Entropy of a five-state model with exclusions on the square lattice

Each site of the infinite square lattice is in one of the states a, b, c, d, e. Nearest neighbours may not form the pairs ad, ae, bd, be, cc, de or ee, in either order. All allowed configurations have weight 1. Bound κ = lim Z^(1/N), where Z sums these weights on a rectangle of N sites with free boundaries. The entropy per site is ln κ.

Bounds are rounded outwards (lower ones down, upper ones up), and the gaps between them come from the printed numbers.

Let λₙ and μₙ be the growth factors of Z per row on an open strip and on a cylinder, with rows of n sites. Building Z column by column instead uses a matrix S that is symmetric, because the weights are mirror symmetric. Rayleigh's principle for S, with half of a strip as trial vector, gives κ^(n−m) ≥ λₙ/λₘ for odd m < n, and tr Sⁿ gives κⁿ ≤ μₙ for even n (Calkin–Wilf).

Each growth factor is the top eigenvalue of a transfer matrix T. Rows equivalent under spatial symmetry or exchanging a with b form one class, as do those joined by a slash, which continue alike. Entry (i, j) sums the weights of all rows of class j that can follow one of class i. Rows that are forbidden, or that nothing can follow, are left out.

Strip of 1, on a, c, d, e: T = [2 1 0 0; 2 0 1 1; 0 1 1 0; 0 1 0 0] has the characteristic factor x⁴ − 3x³ − 2x² + 7x − 2, so λ₁ ≈ 2.9520.
Strip of 2, on aa/ab, ac, cd, ce, dd: T = [4 4 0 0 0; 4 2 1 1 0; 0 2 1 1 1; 0 2 1 1 0; 0 0 2 0 1] maps (56, 48, 19, 18, 6) to (416, 357, 139, 133, 44), so 139/19 ≤ λ₂ ≤ 357/48. Numerically, λ₂ ≈ 7.4274. Closing it changes nothing, so μ₂ = λ₂.
Strip of 3, on aaa/aab/aba, aac/abc, aca/acb, acd, ace, cac, cdc, cdd, cec, dcd, dce, ddd, ece: T = [8 8 4 0 0 2 0 0 0 0 0 0 0; 8 4 4 2 2 0 0 0 0 0 0 0 0; 8 8 0 0 0 2 1 0 1 0 0 0 0; 0 4 0 0 0 2 1 1 1 0 0 0 0; 0 4 0 0 0 2 1 0 1 0 0 0 0; 8 0 4 4 4 0 0 0 0 1 2 0 1; 0 0 4 4 4 0 0 0 0 1 2 1 1; 0 0 0 2 0 0 0 1 0 1 1 1 0; 0 0 4 4 4 0 0 0 0 1 2 0 1; 0 0 0 0 0 2 1 2 1 0 0 1 0; 0 0 0 0 0 2 1 1 1 0 0 0 0; 0 0 0 0 0 0 1 2 0 1 0 1 0; 0 0 0 0 0 2 1 0 1 0 0 0 0] maps (248, 202, 212, 69, 68, 180, 78, 11, 78, 28, 27, 7, 27) to (4808, 3914, 4116, 1335, 1324, 3489, 1512, 211, 1505, 545, 527, 135, 516), so 516/27 ≤ λ₃ ≤ 527/27. Numerically, λ₃ ≈ 19.388.
Cylinder of 3, on aaa/aab, aac/abc, cdd, ddd: T = [8 12 0 0; 8 8 0 0; 0 0 2 1; 0 0 3 1] has the characteristic factor x² − 16x − 32, so μ₃ = 8 + 4√6 ≈ 17.798.
Cylinder of 4, on aaaa/aaab/aabb/abab, aaac/aabc/abac, acac/acbc, acdc, acec, cdcd, cdce, cddd, cece, dddd: T = [16 32 8 0 0 0 0 0 0 0; 16 24 4 2 2 0 0 0 0 0; 16 16 4 4 4 1 2 0 1 0; 0 8 4 4 4 1 2 1 1 0; 0 8 4 4 4 1 2 0 1 0; 0 0 4 4 4 1 2 2 1 1; 0 0 4 4 4 1 2 1 1 0; 0 0 0 2 0 1 1 3 0 1; 0 0 4 4 4 1 2 0 1 0; 0 0 0 0 0 2 0 4 0 1], so μ₄ ≈ 48.098.

Each eigenvalue lies between a Rayleigh quotient and the largest ratio (Tv)ᵢ/vᵢ of a positive vector (Collatz–Wielandt), and what follows uses those enclosures unrounded, or the exact values. The table takes the best m, and gives the least gap so far in ln κ over the entropy, Δ ≈ 0.966 per site. The times at n = 3 and 5 include finding μₙ.
n | m | κ ≥ | κ ≤ | gap/Δ | time
2 | 1 | 2.5160 | 2.7254 | 8.3% | <0.01 s
3 | 1 | 2.5628 | – | 6.4% | 0.01 s
4 | 3 | 2.6249 | 2.6335 | 0.34% | 0.02 s
5 | 3 | 2.6263 | – | 0.28% | 0.07 s
6 | 5 | 2.62841 | 2.62899 | 0.023% | 0.6 s
7 | 5 | 2.62847 | – | 0.020% | 0.6 s
8 | 7 | 2.628561 | 2.628614 | 0.0021% | 16 s

Parity matters here: μ₃^(1/3) = 2.611 is below κ.

Altogether 0.966436 ≤ ln κ ≤ 0.966457. With activities exp(∓0.01) for state c, μ₈ gives κ ≤ 2.623870 and κ ≤ 2.633393. By convexity, with κ ≥ 2.628561, its share ρ of the sites obeys 0.1786 ≤ ρ ≤ 0.1837.